Bounds on the magnetization curve of the spin-1/2 Heisenberg antiferromagnet on a modulated body-centred cubic lattice, J = (1, 1/2, 1/4)

Spins 1/2 sit on an infinite body-centred cubic lattice with a periodic pattern of couplings. Its 3D cell has four sites (A1 to A4), and A4(0,0,−1) is A4 shifted by (0,0,−1) cells. Each cell's 16 bonds form three symmetry classes:
class 1, J₁ = 1: A1–A2, A1–A3, A2–A4, A3–A4(0,0,−1) (making chains)
class 2, J₂ = 1/2: A1–A2(1,0,0), A1–A2(0,−1,0), A1–A3(−1,0,0), A1–A3(0,−1,0), A2–A4(−1,0,0), A2–A4(0,−1,0), A3–A4(1,0,−1), A3–A4(0,−1,−1) (making separate nets)
class 3, J₃ = 1/4: A1–A2(1,−1,0), A1–A3(−1,−1,0), A2–A4(−1,−1,0), A3–A4(1,−1,−1) (making chains)
H = Σ J Sᵢ·Sⱼ − h Σ Sᶻᵢ counts each bond once, with ħ = 1. Bound the ground-state energy per site e at every h ≥ 0, and the field h* at which all spins become polarized.

Decimal bounds and ranges are rounded outwards (lower ends down, upper ends up). Gaps and the trial energy's size come from the rounded bounds.

Let c₁, c₂, c₃ be the mean of ⟨S·S⟩ over each class, and m that of ⟨Sᶻ⟩. Then e = c₁ + c₂ + (1/4)c₃ − hm. A piece with total spin T has Tᶻ ≤ T, so any rising line under its levels, plotted against T, is an operator inequality in Tᶻ. Averaged over the piece's symmetry copies, it holds for these means in any state. S₁, S₂, … are a piece's spins as listed, and a sum of spins shares its letter with its quantum number.

The bond A1–A2 has levels −3/4, 1/4 at T = 0, 1, so c₁ ≥ max[−3/4, 2m − 3/4].
The bond A1–A2(1,0,0) likewise gives c₂ ≥ max[−3/4, 2m − 3/4].
The bond A1–A2(1,−1,0) likewise gives c₃ ≥ max[−3/4, 2m − 3/4].
(a) On the four-arm star {A1, A2, A3, A2(1,0,0), A2(0,−1,0)}, K = S₂+S₃+S₄+S₅ and T = S₁+K give S₁·K = (1/2)T(T+1) − (1/2)K(K+1) − 3/8. Its lowest level for each T is −1, −3/2, 1 at T = 1/2, 3/2, 5/2, and Tᶻ averages to 5m. So
  2c₁ + 2c₂ ≥ max[−3/2, (25/2)m − 21/4].
(b) On the complete bipartite graph of 2 + 3 sites {A1, A1(1,0,0), A3, A2(1,0,0), A3(0,−1,0)}, K = S₁+S₂, L = S₃+S₄+S₅ and T = K+L give K·L = (1/2)T(T+1) − (1/2)L(L+1) − (1/2)K(K+1). Its lowest level for each T is −5/2, −1, 3/2 at T = 1/2, 3/2, 5/2, and Tᶻ averages to 5m. So
  2c₁ + 3c₂ + c₃ ≥ max[−5/2, (15/2)m − 13/4, (25/2)m − 19/4].
(c) On the eight-arm star {A1, A2, A3, A2(1,0,0), A2(0,−1,0), A3(−1,0,0), A3(0,−1,0), A2(1,−1,0), A3(−1,−1,0)}, K = S₂+…+S₉ and T = S₁+K give S₁·K = (1/2)T(T+1) − (1/2)K(K+1) − 3/8. Its lowest level for each T is −1, −3/2, −2, −5/2, 2 at T = 1/2, 3/2, 5/2, 7/2, 9/2, and Tᶻ averages to 9m. So
  2c₁ + 4c₂ + 2c₃ ≥ max[−5/2, (81/2)m − 73/4].

Minimizing e under these, with c₁ ≤ 1/4, c₂ ≤ 1/4, c₃ ≤ 1/4 and |m| ≤ 1/2, gives a broken line:
h | optimal c₁, c₂, c₃ | optimal m | e ≥
0 to 1/2 | −3/4, 0, −1/2 | 0 | −7/8
1/2 to 19/8 | −5/12, −1/3, −1/6 | 1/6 | −19/24 − (1/6)h
19/8 to 27/8 | −3/8, −3/8, 1/32 | 3/16 | −95/128 − (3/16)h
27/8 to 9/2 | −7/36, −7/36, −7/36 | 5/18 | −7/16 − (5/18)h
above 9/2 | 1/4, 1/4, 1/4 | 1/2 | 9/16 − (1/2)h
As e is concave in h, and its slope is at least −1/2, only the corners need proof, each by a positive combination of the inequalities:
  h = 0: e = (1/4)c₁ + (1/2)(c₁ + c₂) + (1/4)(c₁ + 2c₂ + c₃) ≥ −3/16 − 3/8 − 5/16 = −7/8
  h = 1/2: e = (1/4)(c₁ − 2m) + (1/2)(c₁ + c₂) + (1/4)(c₁ + 2c₂ + c₃) ≥ −3/16 − 3/8 − 5/16 = −7/8
  h = 19/8: e = (1/4)(c₁ − 2m) + (1/4)(c₁ + c₂) + (1/8)(4c₁ + 6c₂ + 2c₃ − 15m) ≥ −3/16 − 3/16 − 13/16 = −19/16
  h = 27/8: e = (1/2)(c₁ − 2m) + (1/4)(c₂ − 2m) + (1/8)(4c₁ + 6c₂ + 2c₃ − 15m) ≥ −3/8 − 3/16 − 13/16 = −11/8
  h = 9/2: e = (c₁ − 2m) + (c₂ − 2m) + (1/4)(c₃ − 2m) ≥ −3/4 − 3/4 − 3/16 = −27/16

Trial states give upper bounds. In the cone state the spins have azimuth 0° at A1, 180° at A2, 180° at A3, 0° at A4 in every cell, and one polar angle θ. So e ≤ −(9/16) sin²θ + (9/16) cos²θ − (1/2)h cos θ, which is least at cos θ = (2/9)h, up to 1.
State 1 has A1 and A4 down and the rest up: c₁ = −1/4, c₂ = −1/4, c₃ = −1/4 and m = 0, so e ≤ −9/16.
State 2 has all spins up: c₁ = 1/4, c₂ = 1/4, c₃ = 1/4 and m = 1/2, so e ≤ 9/16 − (1/2)h.

The pieces are added one at a time below. Gaps are relative to 0.562, the size of the trial energy at h = 0. The last column is what the inequalities allow once e is at most the trial energy, before that is rounded.
h | e ≥ from bonds | with (a) | with (b) | with (c) | e ≤ | gap | m over its saturated value
0 | −1.688 | −0.938 | −0.938 | −0.875 | −0.562 (state 1) | 56% | ≤ 0.49
1 | −1.688 | −1.032 | −1.005 | −0.959 | −0.618 (cone) | 61% | ≤ 0.62
2 | −1.688 | −1.219 | −1.138 | −1.125 | −0.784 (cone) | 61% | ≤ 0.73
3 | −1.688 | −1.407 | −1.305 | −1.305 | −1.062 (cone) | 43% | 0.15 to 0.84
4 | −1.688 | −1.594 | −1.549 | −1.549 | −1.451 (cone) | 17% | 0.32 to 0.95

Above h = 9/2 the lower bound equals the polarized state's energy, so h* ≤ 9/2 = 4.5. The cone is lower than that state up to h = 9/2. So h* = 9/2 exactly.